The saturation field of the spin-(½, 1) XXZ bond-alternating chain with single-ion anisotropy

Each cell n ∈ ℤ has spins aₙ and bₙ of lengths ½ and 1 (ħ = 1), and

H = H₀ − h Sᶻ_total, with H₀ = Σₙ [aˣₙbˣₙ + aʸₙbʸₙ + 0.25 aᶻₙbᶻₙ − 1.5 (bˣₙaˣₙ₊₁ + bʸₙaʸₙ₊₁) − 0.375 bᶻₙaᶻₙ₊₁ + 2 (bᶻₙ)²].

Bracket h_sat, the least h at which the polarized state is a ground state.

Bounds are rounded outwards (lower ones down, upper ones up), but values after ≈ are rounded to the nearest.

The polarized state has ⟨H₀⟩ = 0.25 × 1/2 − 0.375 × 1/2 + 2 × 1 = 1.9375 per cell. A magnon (one spin lowered by a step) of momentum k costs an eigenvalue of h + T, where the Hermitian matrix T has

T_aa = 0.125, T_bb = −1.9375, T_ab = √2 (0.5 − 0.75 e^(−ik)).

With u = cos k, det(h + T) = h² − 1.8125h + 1.5u − 239/128. This is h² − 1.8125h − 47/128 at k = 0 and h² − 1.8125h − 431/128 at k = π. Over all k, the largest root in h occurs at k = π. Below it a magnon lowers the energy, so h_sat ≥ h₁ = (29 + √4289)/32 ≈ 2.952827.

For each spin let ν = s − Sᶻ and β = S⁺/√(2s). Then, summing the quadratic form over sites, H = const + β†(h + T)β + V, with

V = Σₙ [0.25 ν(aₙ)ν(bₙ) − 0.375 ν(bₙ)ν(aₙ₊₁) + (h + 2.0625) ν(bₙ)(ν(bₙ) − 1)/2].

Magnons attract through ν(bₙ)ν(aₙ₊₁), so h₁ might not suffice.

From above, H is the sum of the translates of

K = aˣ₁bˣ₁ + aʸ₁bʸ₁ + (1/4) aᶻ₁bᶻ₁ − (3/2) (bˣ₁aˣ₂ + bʸ₁aʸ₂) − (3/8) bᶻ₁aᶻ₂ + 2 (bᶻ₁)² − h[(1/2) (aᶻ₁ + aᶻ₂) + bᶻ₁],

whose polarized state lies below all its states with 1, 2, 3 and 4 magnons beyond h ≈ 2.952834, 2.028, 1.222 and 0.000, so h_sat ≤ 2.95284.

So 2.95282 ≤ h_sat ≤ 2.95284, which is within 0.00002 of h₁.

With coupling g on (bᶻₙ)², the cluster b₁…b₃ confirms each h₁ as h_sat to 0.00001:

g | h₁ | reached at
0.5 | (5 + √3281)/32 ≈ 1.9463 | k = π
1 | (13 + √3489)/32 ≈ 2.2521 | k = π
3 | (45 + √5601)/32 ≈ 3.7450 | k = π
4 | (61 + 15√33)/32 ≈ 4.5990 | k = π
6 | (93 + 3√1401)/32 ≈ 6.4153 | k = π